# Onsager's bound, improved by the squares of the random-phase approximation: one empty orbital and three lone pairs of the singlet O[C]S

The singlet CH₂OS (SMILES O[C]S). We keep 6 electrons in 5 localized RHF/cc-pVDZ orbitals, and freeze the other 26. Filled in the mean field: 1 = sp(O), 2 = p(O), 3 = sp(C). Empty: 4 = p(C), 5 = outer sp(O). Outer orbitals lie beyond the valence shells. The exchange integrals (pq|pq) listed below are rounded up, to keep the repulsion positive.

H = Σ h_pq E_pq + ½ Σ (pq|rs) (E_pq E_rs − δ_qr E_ps), where E_pq = a†_p↑ a_q↑ + a†_p↓ a_q↓. It is defined by these rounded integrals, in units of 5 millihartree, with h_pq = h_qp and (pq|rs) = (qp|rs) = (rs|pq). Any others are zero.
h11 = −705, h22 = −644, h33 = −472, h44 = −453, h55 = −332, h13 = −10, h15 = 108, h24 = 51, h35 = 6
(11|11) = 178, (11|22) = 134, (11|33) = 59, (11|44) = 75, (11|55) = 144, (22|22) = 139, (22|33) = 66, (22|44) = 84, (22|55) = 112, (33|33) = 129, (33|44) = 103, (33|55) = 59, (44|44) = 110, (44|55) = 69, (55|55) = 126
(12|12) = 14, (13|13) = 1, (14|14) = 4, (15|15) = 33, (23|23) = 2, (24|24) = 16, (25|25) = 5, (34|34) = 14, (35|35) = 2, (45|45) = 2
(11|15) = −45, (11|24) = −28, (11|35) = 2, (22|15) = −30, (22|24) = −24, (33|13) = −1, (33|15) = −3, (33|24) = 14, (33|35) = −9, (44|13) = −1, (44|15) = −9, (44|24) = 10, (44|35) = −5, (55|15) = −31, (55|24) = −20, (55|35) = 1
(12|14) = −6, (12|25) = −2, (12|34) = 1, (12|45) = 2, (13|15) = 1, (14|25) = 2, (14|34) = −2, (14|45) = −1, (15|24) = 12, (23|34) = 4, (24|35) = −2, (25|45) = −2, (34|45) = −1

Proved bounds are rounded outwards, the gaps between them come from the printed numbers, and a number after “at most” is rounded up. Means, estimates and other approximate numbers below are rounded one at a time, so a list of them can miss its exact total in the last digit, and one that shows as zero may just be small. The bounds and gains that are used to compare choices come from unrounded coefficients, so a proof with rounded ones can differ from them. Choices that are combined are tuned again together, so their gains do not simply add.

The aim is to bound the lowest energy E of 6 electrons from below, by writing H as nonnegative operators plus a one-electron operator. Write E12 for E_pq with p = 1 and q = 2, n1 = E11, T12 = E12 + E21 and |A|² = A†A.

## The repulsion as a sum of squares

Measure the densities from their mean-field values: δn1 = n1 − 2, δn2 = n2 − 2, δn3 = n3 − 2, δn4 = n4 and δn5 = n5. Let X_pq be δn_p for p = q and T_pq for p < q, and W = ½ Σ (pq|rs) X_pq X_rs, summed over p ≤ q and r ≤ s. Then H − W = Σ h_pq E_pq + J − S. Here J is the mean field's Hartree potential less its Hartree energy, and S = ½ Σ (pr|rq) E_pq is the self-interaction:
J = −1928 + 742 n1 + 678 n2 + 508 n3 + 524 n4 + 630 n5 − 2 T13 − 156 T15 − 76 T24 − 14 T35
S = 115 n1 + 88 n2 + 74 n3 + 73 n4 + 84 n5 − 1.5 T13 − 39.5 T15 − 9 T24 − 4 T35

Completing the square in each X in turn (a Cholesky factorization) writes W as a sum of squares of Hermitian operators, whose weights are all positive: δn1 89, δn2 19, δn3 49, δn4 9.1, δn5 4.1, T12 7.0, T13 0.49, T14 0.71, T15 8.5, T23 1.0, T24 0.61, T25 1.9, T34 1.8, T35 0.47, T45 0.44. Dropping W, as Onsager did, leaves
H ≥ −1928 − 78 n1 − 54 n2 − 38 n3 − 2 n4 + 214 n5 − 10.5 T13 − 8.5 T15 − 16 T24 − 4 T35
A one-electron operator is least when the lowest eigenvectors of its matrix are filled with two electrons each. Its eigenvalues, rounded down, are −80.88, −58.53, −35.43, 2.52 and 214.3, so E ≥ −1928 − 2·80.88 − 2·58.53 − 2·35.43 = −2277.68. Here and below, weights and slacks are shown rounded, but the weights' signs and the bounds on the eigenvalues were checked in exact arithmetic.

## A trial state

H is small enough to diagonalize numerically, so we use the ground state and its energy to choose a short trial state, allowing up to seven configurations and 26 determinants in all. For an upper bound, mix these configurations, where |↑2↓20⟩ means a†_1↑ a†_2↑ a†_2↓ a†_3↓ a†_4↑ a†_4↓ acting on the vacuum, and so on:
φ1 = |22200⟩
φ2 = |02202⟩
φ3 = |22020⟩
φ4 = |↑↑2↓↓⟩ − |↑↓2↑↓⟩ − |↓↑2↓↑⟩ + |↓↓2↑↑⟩
φ5 = |20220⟩
φ6 = |↑2↓20⟩ − |↓2↑20⟩
φ7 = |2↑↑↓↓⟩ − |2↑↓↓↑⟩ − |2↓↑↑↓⟩ + |2↓↓↑↑⟩
The determinant |22200⟩ has the energy −2·705 − 2·644 − 2·472 + 178 + 139 + 129 + 4·134 + 4·59 + 4·66 − 2·14 − 2·1 − 2·2 = −2194. By the Slater–Condon rules, the lower triangle of ⟨φi|H + 2194|φj⟩ is
φ1: 0
φ2: 33, 622
φ3: 14, 0, 121
φ4: 44, 44, 0, 1818
φ5: 16, 0, 2, 44, 261
φ6: 4, 0, −20, 0, 0, 316
φ7: 8, 0, 0, −44, 8, −8, 1330
Take ψ = 100 φ1 − 5 φ2 − 11 φ3 − 2 φ4 − 6 φ5 − 2 φ6 − φ7. Then ⟨ψ|H + 2194|ψ⟩ = −53139 and ⟨ψ|ψ⟩ = 10210, so E ≤ −2194 − 53139/10210 ≤ −2199.20.

## Where the slack is

Dropping W treats every X as if it could stay at zero. But in |22200⟩ a transition density T_ia, from an orbital i to an emptier orbital a, has ⟨T_ia²⟩ = n_i − n_a, so the loss should be near ½ Σ (n_i − n_a)(ia|ia) = 4 + 33 + 16 + 5 + 14 + 2 = 74. The bounds are in fact about 78.48 apart, of which ⟨W⟩ in ψ is 65.51, and 12.97 is the one-electron operator's mean in ψ above its minimum.

## Squares that nearly vanish on the ground state

The de-excitation E_ia gives zero on the mean-field state, so a square built around it wastes little. With a little T_ia added, w E_ia + c T_ia = (w + c) E_ia + c E_ai has the form of an annihilation operator of the random-phase approximation. For any C = Σ c_pq X_pq and w > 0,
|w E_ia + C|²/w = w E_ai E_ia + ½ (T_ia C + C T_ia) + C²/w + ½ [E_ai − E_ia, C].
The two middle terms come out of W. The commutator is a one-electron operator, by [E_pq, E_rs] = δ_qr E_ps − δ_ps E_rq. The first term has to be paid for by the gap between the two orbitals' levels, which are the coefficients of n_i and n_a in the bound on H above. The operator E_ai E_ia is at most 2, and vanishes if a is empty or i is full, so for any split w = u + v with u, v ≥ 0,
2u (2 − n_i) + 2v n_a − w E_ai E_ia ≥ 0.
Subtracting this from H raises level i by 2u and lowers level a by 2v. For an estimate take C = c T_ia alone. It uses up the term ½ K T_ia² of W, where K = (ia|ia), when c + c²/w = K/2, and its commutator c (n_a − n_i) then gains c for each electron that i has more than a. The levels meet when 2w + 2c reaches their gap Δ, which gives c = KΔ/(2K + 2Δ).

| excitation i → a | K | Δ | c | w | estimated gain |
| --- | --- | --- | --- | --- | --- |
| 1 → 4 | 4 | 76 | 1.9 | 36.1 | 3.8 |
| 1 → 5 | 33 | 292 | 14.8 | 131.2 | 29.6 |
| 2 → 4 | 16 | 52 | 6.1 | 19.9 | 12.2 |
| 2 → 5 | 5 | 268 | 2.454 | 131.5 | 4.9 |
| 3 → 4 | 14 | 36 | 5.04 | 13.0 | 10.1 |
| 3 → 5 | 2 | 252 | 1.0 | 125.0 | 2.0 |

Excitations that share an orbital have to share its distance from the Fermi level, so begin with the best set that share none, leaving out any that gains under a tenth as much as the largest. That is 1 → 5 and 2 → 4, for an estimated gain of 41.8. Once T_ia² is used up, W can stay positive only if its other terms with T_ia go too. So each further X_pq enters C with about (ia|pq)/(1 + 2c/w), less whatever any other squares already take of that coupling. Since all the levels have to fit around one Fermi level, we take w and its split into u and v from a numerical optimization of every coefficient, and then tune them to suit this rule for C.

For 1 → 5 take u = 27 and v = 88:
108 − 54 n1 + 176 n5 − 115 E51E15 ≥ 0
|115 E15 + C15|²/115 ≥ 0, with C15 = 14.58 T15 − 34.5 δn1 − 22.6 δn2 − 3.3 δn3 − 7.9 δn4 − 23.7 δn5 + 0.8 T13 + 8.29 T24 + 0.1 T35
½ [E51 − E15, C15] = −14.58 n1 + 14.58 n5 − 0.05 T13 − 5.4 T15 + 0.4 T35

For 2 → 4 take u = 12 and v = 0:
48 − 24 n2 − 12 E42E24 ≥ 0
|12 E24 + C24|²/12 ≥ 0, with C24 = 5.17 T24 − 12.4 δn1 − 11.1 δn2 + 7.8 δn3 + 6 δn4 − 8.9 δn5 − 0.1 T13 + 0.86 T15 − 1.1 T35
½ [E42 − E24, C24] = −5.17 n2 + 5.17 n4 − 8.55 T24

Subtract all these nonnegative operators from H. An exact Cholesky factorization confirms that what remains of W is still a sum of squares. Its terms in the T_ia² are roughly
2.0 T14² + 0.0099 T15² + 0.0050 T24² + 2.5 T25² + 7.0 T34² + 0.90 T35²
Dropping it leaves
H ≥ −2084 − 9.42 n1 − 24.83 n2 − 38 n3 − 7.17 n4 + 23.42 n5 − 10.45 T13 − 3.1 T15 − 7.45 T24 − 4.4 T35
Its eigenvalues, rounded down, are −41.82, −27.56, −6.09, −4.45 and 23.9, so E ≥ −2084 − 2·41.82 − 2·27.56 − 2·6.09 = −2234.94.

The lower bound is at most 35.74 below the upper bound. Evaluating each nonnegative part in ψ shows where that slack lies.

| part | slack |
| --- | --- |
| the bound on E51E15 | 0.67 |
| the square for 1 → 5 | 1.29 |
| the bound on E42E24 | 0.08 |
| the square for 2 → 4 | 3.29 |
| what remains of W | 22.91 |
| the one-electron part | 7.49 |
| rounding of the total and of the rows above | 0.01 |

## What to add next

- A square for another excitation takes its exchange integral out of W, but competes for the same gaps.
- The bound on E_ai E_ia is loose when both electrons have moved from i to a. Squares of pair operators can put that slack to use. A plain square leaves a loss of K − 2c = K²/(K + Δ), which is roughly twice the pair's true correlation energy, so they should win back about half of that.
- Any sum q of the δn is an integer, so q(q + 1) ≥ 0 and q(q − 1) ≥ 0. Subtracting a multiple of the first spends some of W to lower those orbitals' levels, and of the second to raise them, which can leave more room for u and v.
- A leftover term in T_ia lets the one-electron part mix i and a without paying any repulsion. Centring the squares on another density adds that density's potential, which can cancel the term.

With every coefficient optimized numerically, the inequalities used so far would give about −2233.44. The table has a selection of candidates. The last column is how much each candidate would add to that, optimized in the same way (computed, not proved).

| candidate | evidence | gain |
| --- | --- | --- |
| a square for 1 → 4 | what remains of W's T14² term is 3.9 in ψ, and level 4 is now 2.3 above level 1 | 6.15 |
| a square for 2 → 5 | what remains of W's T25² term is 5.0 in ψ, and level 5 is now 48.3 above level 2 | 2.67 |
| a square for 3 → 4 | what remains of W's T34² term is 10.9 in ψ, and level 4 is now 30.8 above level 3 | 6.27 |
| a square for 3 → 5 | what remains of W's T35² term is 1.8 in ψ, and level 5 is now 61.4 above level 3 | 2.12 |
| pair squares for 1 → 5 | ½ K²/(K + Δ) ≈ 1.68 | 1.66 |
| pair squares for 2 → 4 | ½ K²/(K + Δ) ≈ 1.88 | 4.50 |
| a downward shift of levels 1 and 5 | now at −9.4 and 23.4 | 0.00 |
| an upward shift of levels 2 and 4 | now at −24.8 and −7.2 | 0.06 |
| new centres | T24 has the coefficient −7.5, and level 4 is now 17.7 above level 2 | 5.36 |

Go through the best candidates in order of gain, keeping each that still adds enough to those already kept, up to three now and two more in a second and last round. What counts as enough is set afresh in each round, from its best gain and the distance to the upper bound. Take a square for 3 → 4, a square for 1 → 4 and new centres, for a bound of about −2217.05.

After that the others would add: a square for 2 → 5, 3.34; a square for 3 → 5, 2.76; pair squares for 1 → 5, 1.81; pair squares for 2 → 4, 1.32; a downward shift of levels 1 and 5, 0.00; an upward shift of levels 2 and 4, 0.78.

Take a square for 2 → 5 and a square for 3 → 5 as well, for a bound of about −2210.89.

## The improved proof

Start again from Onsager's form of H, with new weights and with operators D in place of the C. The weights are found as before, and the D follow the same rule as the C. With that rule and the rounding, the proof can fall short of the optimized bound.

For 1 → 5 take u = 5.2 and v = 82.8:
20.8 − 10.4 n1 + 165.6 n5 − 88 E51E15 ≥ 0
|88 E15 + D15|²/88 ≥ 0, with D15 = 14.1 T15 − 32.3 δn1 − 21.1 δn2 − 3.3 δn3 − 7.7 δn4 − 22.2 δn5 + 0.8 T13 + 7.15 T24 + 0.12 T35
½ [E51 − E15, D15] = −14.1 n1 + 14.1 n5 − 0.06 T13 − 5.05 T15 + 0.4 T35

For 2 → 4 take u = 20 and v = 0:
80 − 40 n2 − 20 E42E24 ≥ 0
|20 E24 + D24|²/20 ≥ 0, with D24 = 5.74 T24 − 14.4 δn1 − 13.1 δn2 + 8.8 δn3 + 6.9 δn4 − 10.4 δn5 − 0.1 T13 + 1.62 T15 − 1.01 T35
½ [E42 − E24, D24] = −5.74 n2 + 5.74 n4 − 10 T24

For 3 → 4 take u = 8.4 and v = 0:
33.6 − 16.8 n3 − 8.4 E43E34 ≥ 0
|8.4 E34 + D34|²/8.4 ≥ 0, with D34 = 4.51 T34 + 0.2 T12 − 0.51 T14 + 1.9 T23 + 0.03 T25 − 0.5 T45
½ [E43 − E34, D34] = −4.51 n3 + 4.51 n4 + 0.255 T13 + 0.95 T24 + 0.25 T35

For 1 → 4 take u = 12.2 and v = 0:
48.8 − 24.4 n1 − 12.2 E41E14 ≥ 0
|12.2 E14 + D14|²/12.2 ≥ 0, with D14 = 1.68 T14 − 4.6 T12 + 0.2 T23 + 0.81 T25 − 0.74 T34 − 0.7 T45
½ [E41 − E14, D14] = −1.68 n1 + 1.68 n4 + 0.37 T13 + 0.35 T15 − 2.3 T24

For 2 → 5 take u = 0 and v = 10.6:
21.2 n5 − 10.6 E52E25 ≥ 0
|10.6 E25 + D25|²/10.6 ≥ 0, with D25 = 2.04 T25 − T12 + 0.7 T14 + 0.03 T34 − 1.4 T45
½ [E52 − E25, D25] = −2.04 n2 + 2.04 n5 − 0.5 T15 + 0.7 T24

For 3 → 5 take u = 0 and v = 6.8:
13.6 n5 − 6.8 E53E35 ≥ 0
|6.8 E35 + D35|²/6.8 ≥ 0, with D35 = 0.84 T35 + 0.5 δn1 − δn2 − 6.5 δn3 − 3.4 δn4 + 0.01 T15 − 0.34 T24
½ [E53 − E35, D35] = −0.84 n3 + 0.84 n5 − 0.005 T13 − 3.25 T35

To recentre, replace each X by X − x in the D and in what remains of W, and each E_ia in its square by E_ia − x_ia/2. These squares stay nonnegative, and the commutators don't change. The x are tuned numerically along with the weights, and x_ia tends to have the opposite sign to the leftover coefficient of T_ia:
−0.02 for δn1, −0.06 for δn2, −0.12 for δn3, 0.2 for δn4, 0.02 for δn5, 0.1 for T13, 0.14 for T24, 0.16 for T35
The old squares minus the new ones is linear in the X, and joins the one-electron part. It is Σ (pq|rs) x_pq (X_rs − ½ x_rs) + ½ Σ w x_ia (T_ia − ½ x_ia). That comes to
11.22568 − 4.4 n1 − 3.26 n2 + 1.58 n3 + 4.98 n4 − 3 n5 + 0.02 T13 + 2.42 T15 + 5.24 T24 + 0.644 T35

Subtract all these nonnegative operators from H. An exact Cholesky factorization confirms that what remains of W is still a sum of squares. Its terms in the T_ia² are roughly
0.011 T14² + 0.0096 T15² + 0.015 T24² + 0.014 T25² + 0.024 T34² + 0.0051 T35²
Dropping it leaves
H ≥ −2099.97432 − 31.82 n1 − 9.48 n2 − 14.27 n3 − 8.95 n4 − 6.38 n5 − 11.04 T13 − 0.88 T15 − 0.11 T24 − 0.756 T35
Its eigenvalues, rounded down, are −37.19, −9.51, −8.98, −8.93 and −6.31, so E ≥ −2099.97432 − 2·37.19 − 2·9.51 − 2·8.98 = −2211.33432.

The lower bound is at most 12.14 below the upper bound. Evaluating each nonnegative part in ψ shows where that slack lies.

| part | slack |
| --- | --- |
| the bound on E51E15 | 0.50 |
| the square for 1 → 5 | 2.03 |
| the bound on E42E24 | 0.14 |
| the square for 2 → 4 | 2.56 |
| the bound on E43E34 | 0.21 |
| the square for 3 → 4 | 2.27 |
| the bound on E41E14 | 0.16 |
| the square for 1 → 4 | 0.70 |
| the bound on E52E25 | 0.13 |
| the square for 2 → 5 | 0.97 |
| the bound on E53E35 | 0.09 |
| the square for 3 → 5 | 0.37 |
| what remains of W | 1.58 |
| the one-electron part | 0.43 |

## Result

So, rounding outwards, −2211.34 ≤ E ≤ −2199.20 is proved for this Hamiltonian. The window is 12.14 wide (about 61 millihartree), against the 5.2 by which the upper bound lies below the mean-field determinant. Diagonalizing in floating point gives E ≈ −2199.50, which isn't part of the proof.